Weighted cluster bounds for the Kondo lattice model on the square bilayer at n = 1/3

Spin-½ electrons move on an infinite two-dimensional lattice with sites A and B in each cell. Each site i also has a localized spin ½, labelled i′. Each cell's bonds, with the far end's cell offset in brackets, are of two types:
  α: A–A(1,0), B–B(1,0), A–A(0,1), B–B(0,1), with t = 1
  β (between the layers): A–B, with t = 1.5
Each site has five bonds.

  H = −Σ_bonds t T_ij + Σ_sites J_K S_i·S_i′,

with T_ij = Σ_σ (c†_iσ c_jσ + h.c.), n_i = n_i↑ + n_i↓ and S_i the spin at i. Here J_K = −4. There are n = 1/3 electrons per site, or 2/3 per cell, and e is the ground-state energy per site. How well do clusters of 2 to 6 sites, and stars, bound e from below?

Bounds are rounded outwards (lower ones down, upper ones up), and levels are rounded down unless marked “about”. Unless stated otherwise, gaps and percentages come from the printed numbers.

Single bonds. Sharing each site's terms equally among its bonds writes H − μ Σ n_i, with μ = −6, as a sum of two-site operators h.
  α, 4 per cell: h = −T_12 − 0.8(S_1·S_1′ + S_2·S_2′) + 1.2(n_1 + n_2). With N = 0 to 4 electrons the lowest levels are 0, 0, 0.3150, 2.4 and 4.8.
  β, 1 per cell: h = −1.5 T_12 − 0.8(S_1·S_1′ + S_2·S_2′) + 1.2(n_1 + n_2). The levels are 0, −0.5, −0.6628, 1.9 and 4.8.
A cell has ⟨Σ n_i⟩ = 2/3, so e ≥ [4 × (0) − 0.6628 − 6 × 2/3]/2 = −2.3314.

Stars. Give each site its own terms, with μ = −2.5, and half of each of its bonds. Its neighbours then enter through a single orbital 2, with hopping ½√(Σt²).
  Σt² = 4 × 1² + 1.5², so h = −1.25 T_12 − 4 S_1·S_1′ + 2.5 n_1, with lowest levels 0, 0.75 − 0.25√34 ≥ −0.7078, −1.1807, 3.25 − 0.25√74 ≥ 1.0994 and 5 for N = 0 to 4.
So e ≥ [2 × (−1.1807) − 2.5 × 2/3]/2 ≥ −2.0141.

Upper bounds come from trial states. Uncorrelated sites, filled at random so as to minimize just the on-site terms, have energy −1/3. A Fermi sea among frozen local spins (a net spin of 0.03 per site) gives e ≤ −1.3509. Separate strips holding 3/5 of the bonds, in matrix-product states of bond dimension 50, give e ≤ −1.2282. A gap is the distance from a lower bound to −1.3509, relative to the energy −1/3 + 1.3509 ≈ 1.0176 gained over the uncorrelated sites.

Anderson's clusters. Averaging a ground state over the lattice's symmetries keeps its energy and gives equivalent terms equal means. All sites are equivalent. So if a cluster operator h has the same total coefficient, for each type of term, as one cell of H − μ Σ n_i, then 2e − (2/3)μ = ⟨h⟩, which is at least the lowest level λ of h over all sectors of particle number and Sᶻ. Each bound has its own best μ, and a cluster's means refer to a mixture of the lowest states of h with the right density. The table gives the lower bound on e when each total is shared equally, and when the shares are optimized. Sites are named by position, so B10 is site B of cell (1,0).
row | sites | shape | bonds | largest sector | equal weights | optimized | gap | seconds
(a) | A00 B00 A01 | path | 1α 1β | 56 | −2.4694 | −2.1667 | 80% | <0.1
(b) | A00 B00 A01 B01 | 4-ring | 2α 2β | 346 | −2.0707 | −2.0707 | 71% | 0.1
(c) | A00 B00 A01 A10 | star | 2α 1β | 346 | −2.3386 | −2.0519 | 69% | 0.2
(d) | A00 B00 A01 B01 A10 | 4-ring, one dangling site | 3α 2β | 2252 | −2.1046 | −2.0059 | 64% | 3
(e) | A00 A01 B01 A02 A11 | star | 3α 1β | 2252 | −2.4184 | −1.9841 | 62% | 2
(f) | A00 B00 A01 B01 A10 B10 | two 4-rings | 4α 3β | 15184 | −2.0573 | −1.9778 | 62% | 48
(g) | A01 A10 A11 B11 A12 A21 | star | 4α 1β | 15184 | −2.5681 | −1.9430 | 58% | 60
With equal weights (d), (e) and (g) each lose to some smaller cluster. Optimized, (c) with 4 sites beats every equal-weight row. At equal size, optimized (c) beats (b), (e) beats (d) and (g) beats (f) despite having fewer bonds.

Number the sites as listed, from 1. Row (a) has bonds α 13, β 12. Its optimized weights, at μ = −5.8, round to
  h = −4 T_13 − 1.5 T_12 − 2.23 S_1·S_1′ − 3.18 S_2·S_2′ − 2.59 S_3·S_3′ + 5.59 n_1 + 1.83 n_2 + 4.18 n_3.
With 0, 1, 2, … electrons the lowest levels are about 0.00, −0.467, −0.12, 1.83, 4.74, 13.47, 23.20. The proved minimum gives e ≥ [−0.4667 − 5.8 × 2/3]/2 ≥ −2.1667.

Row (c) has bonds α 13 14, β 12. Its optimized weights, at μ = −5.1, round to
  h = −4(T_13 + T_14)/2 − 1.5 T_12 − 4.42 S_1·S_1′ − 1.17 S_2·S_2′ − 2.41(S_3·S_3′ + S_4·S_4′)/2 + 5.65 n_1 + 1.2 n_2 + 3.35(n_3 + n_4)/2.
The levels are about 0.00, −0.703, −0.705, 0.39, 1.82, 3.43, 5.40, 12.06, 20.40. The proved minimum gives e ≥ [−0.7047 − 5.1 × 2/3]/2 ≥ −2.0524. A separate certificate, not shown, has less rounded coefficients, and its own minimum over all particle numbers gives −2.0519.

Row (e) has bonds α 12 24 25, β 23. In its certificate, at μ = −5.1, h is the sum over rows of the coefficient times the average of the operators.
operators | equal share | mean at equal shares (uncertified) | optimized coefficient, rounded
S_i·S_i′, total −8:
  S_1·S_1′, S_4·S_4′, S_5·S_5′ | 3/5 | 0.03 | −2.47
  S_2·S_2′ | 1/5 | 0.08 | −4.64
  S_3·S_3′ | 1/5 | 0.04 | −0.89
n_i, total 10.2:
  n_1, n_4, n_5 | 3/5 | 0.20 | 3.32
  n_2 | 1/5 | 0.81 | 5.62
  n_3 | 1/5 | 0.25 | 1.26
The terms that leave no choice add −4(T_12 + T_24 + T_25)/3 − 1.5 T_23.
The levels are about 0.00, −0.569, −0.568, 0.35, 1.27, 2.32, 3.63, 4.94, 6.38, 12.47, 20.40. The proved minimum gives e ≥ [−0.5691 − 5.1 × 2/3]/2 ≥ −1.9846. A separate certificate with less rounded coefficients gives −1.9841. Equal weights let ⟨n_2⟩ exceed ⟨n_1⟩ by 0.61, and the optimum brings both to about 0.33.

Reweighting (e) gains 0.4343, or 41% of its gap at equal weights. By the unrounded bounds of separate runs, reweighting only n_i gives 95% of that gain and only S_i·S_i′ gives 4%.

The gap 0.6332 of (e) splits among the terms of H by the difference of their uncertified means:
term | coefficient per site | mean in the bound | in the best trial state | part of the gap
T_ij on α bonds | −2 | 0.6429 | 0.3750 | 0.536
T_ij on β bonds | −0.75 | 0.6511 | 0.5548 | 0.072
S_i·S_i′ | −4 | 0.0525 | 0.0462 | 0.025

Result: −1.9430 ≤ e ≤ −1.3509, a gap of 58%. The lower bound comes from row (g), by a separate certificate that is not shown.